Contact forces on a line: energy bounds for AAB, AAC and AABC with masses 1 : 1 : 1

Particles on a continuous line, at zero total momentum, have H = Σpᵢ²/2mᵢ − Σgᵢⱼ δ(xᵢ − xⱼ), with ħ = 1, masses m_A = 1, m_B = 1 and m_C = 1, and couplings g_AA = 3, g_AB = 3, g_AC = 1 and g_BC = 0. Like particles are bosons. Bound the bottom E of the spectrum of AAB, AAC and AABC, and test its stability.

Bounds given as decimals are rounded outwards (lower ones down, upper ones up), and decimal values of ε down. Percentages come from the printed numbers.

Pairs. If the kinetic energy is shared out as Σaᵢⱼpᵢⱼ², with pᵢⱼ conjugate to xᵢ − xⱼ, each attractive pair contributes at least −g²/4a. With μ the reduced mass, the naive a = 1/[2μ(N − 1)], for N particles, drops the pairs' overall motion, and Hall and Post's a = (mᵢ + mⱼ)/(2μΣm) does not. Their optimized version also mixes spectators' momenta into each pᵢⱼ (particles are numbered alphabetically). Percentages are gaps to the best upper bound, relative to its size.
For AAB, the attractive pairs AA and AB get a = (1/2, 1/2) and E ≥ −9/2 + 2 × (−9/2) = −27/2 (50%), or a = (2/3, 2/3) and E ≥ −27/8 + 2 × (−27/8) = −81/8 (13%). Optimizing gained nothing.
For AAC, the attractive pairs AA and AC get a = (1/2, 1/2) and E ≥ −9/2 + 2 × (−1/2) = −11/2 (71%), or a = (2/3, 2/3) and E ≥ −27/8 + 2 × (−3/8) = −33/8 (28%). With p₁₂ = (p₁ − p₂)/2 and p₁₃ = (p₁ − p₃)/2 + (2/7)p₂, the shares can be a = (0.9568, 0.4704), rounded down, and E ≥ −3.415 (6.4%).
For AABC, the attractive pairs AA, AB and AC get a = (1/3, 1/3, 1/3) and E ≥ −27/4 + 2 × (−27/4) + 2 × (−3/4) = −87/4 (115%), or a = (1/2, 1/2, 1/2) and E ≥ −9/2 + 2 × (−9/2) + 2 × (−1/2) = −29/2 (44%). With p₁₂ = (p₁ − p₂)/2, p₁₃ = (p₁ − p₃)/2 + (2/45)p₄ and p₁₄ = (p₁ − p₄)/2 + (6/17)p₂ + (56/153)p₃, the shares can be a = (0.6505, 0.6640, 0.4041), rounded down, and E ≥ −11.48 (14%).

Orderings. Cut space into the orderings of the particles, and split each contact's g into shares y and y′ for the two orderings that meet there. In one ordering, give the particles numbers u that step up by y from left to right. Completing the squares |∂ᵢΨ + 2mᵢuᵢΨ|², with Σmu shifted to 0, absorbs those shares and leaves the energy ε = −2[Σmu² − (Σmu)²/Σm], so E ≥ min ε. One choice is y = g/2. Another is Barta's, 2mᵢuᵢ = −∂ᵢ ln ψ for ψ = exp(−Σκᵢⱼ|xᵢ − xⱼ|) with κ = μg, and then ε is ψ's local energy. Mirror images are counted together.
For AAB, κ = 3/2 (AA) and 3/2 (AB).
ordering | ε for y = g/2 | 2mu from ψ | its ε
AAB | −9 | −3, 0, 3 | −9
ABA | −9 | −3, 0, 3 | −9
The local energy is the same in every ordering, so ψ is the exact ground state.
For AAC, κ = 3/2 (AA) and 1/2 (AC).
ordering | ε for y = g/2 | 2mu from ψ | its ε
AAC | −13/3 | −2, 1, 1 | −3
ACA | −1 | −2, 0, 2 | −4
Halving is limited by AAC, where u = (0, 3/2, 2) and E ≥ −2[25/4 − (7/2)²/3] = −13/3 (35%). Barta's choice is limited by ACA, and gives E ≥ −4 (25%).
For AABC, κ = 3/2 (AA), 3/2 (AB), 1/2 (AC) and 0 (BC).
ordering | ε for y = g/2 | 2mu from ψ | its ε
AABC | −99/8 | −7/2, −1/2, 3, 1 | −45/4
AACB | −43/8 | −7/2, −1/2, 1, 3 | −45/4
ABAC | −15 | −7/2, 0, 5/2, 1 | −39/4
ABCA | −9/2 | −7/2, 0, 0, 7/2 | −49/4
ACAB | −7 | −7/2, 0, 1/2, 3 | −43/4
BAAC | −15 | −3, −1/2, 5/2, 1 | −33/4
Halving is limited by ABAC, where u = (0, 3/2, 3, 7/2) and E ≥ −2[47/2 − 8²/4] = −15 (48%). Barta's choice is limited by ABCA, and gives E ≥ −49/4 (21%).

Best shares. Maximizing min ε, with y + y′ ≥ g at each contact, is a convex problem, whose solution is rounded here. The last column compares its multipliers with the orderings' probabilities in the best one-term trial state, each rounded so that they add up to 1. For AAC:
ordering | y | ε | probability
AAC | 1.5, 0.103 | −3.221 | 0.759 / 0.784
ACA | 0.897, 0.897 | −3.219 | 0.241 / 0.216
So E ≥ −3.221, and with six decimals in y, E ≥ −3.2198 (0.28%, <0.01 s).
For AABC:
ordering | y | ε | probability
AABC | 1.5, 1.558, −0.818 | −10.14 | 0.235 / 0.232
AACB | 1.5, 0.741, 0.818 | −10.14 | 0.094 / 0.087
ABAC | 1.54, 1.442, −0.565 | −10.14 | 0.232 / 0.244
ABCA | 1.618, 0, 1.565 | −10.14 | 0.100 / 0.086
ACAB | 1.53, 0.259, 1.382 | −10.14 | 0.104 / 0.092
BAAC | 1.46, 1.5, −0.53 | −10.14 | 0.235 / 0.259
So E ≥ −10.14, and with six decimals in y, E ≥ −10.135 (0.33%, 0.03 s).

Upper bounds. The state exp(−Σ c × gap between neighbours) is continuous if each rate c depends only on the two groups that the gap separates, and an ordering then has weight Π1/c, as does its mirror image.
For AAC, ψ has c = 2 (A|AC) and 1 (C|AA), and the weighted mean of its ε gives E ≤ −16/5. Rates (2, 1.1) give −3.2078, and a sum of six such terms gives −3.2109 (0.2 s).
For AABC, ψ has c = 7/2 (A|ABC), 3 (B|AAC), 1 (C|AAB), 4 (AA|BC) and 7/2 (AB|AC), and the weighted mean of its ε gives E ≤ −10.01. Rates (3.4, 3.2, 1.2, 3.9, 3.7) give −10.080, and a sum of six such terms gives −10.102 (2.5 s).

Result. The same method bounds the fragments, whose energies are the break-up thresholds. For AAB, E = −9. The thresholds obey E(AA) ≥ −9/4 and E(AB) ≥ −9/4, so AAB is stable by at least 6.7. For AAC, −3.2198 ≤ E ≤ −3.2109. The thresholds obey E(AA) ≥ −9/4 and E(AC) ≥ −1/4, so AAC is stable by at least 0.96. For AABC, −10.135 ≤ E ≤ −10.102. The thresholds obey E(AAB) ≥ −9.000, E(AAC) ≥ −3.220, E(ABC) ≥ −2.571 and E(AC) + E(AB) ≥ −2.500, and the rest are no lower than the last, so AABC is stable by at least 1.1.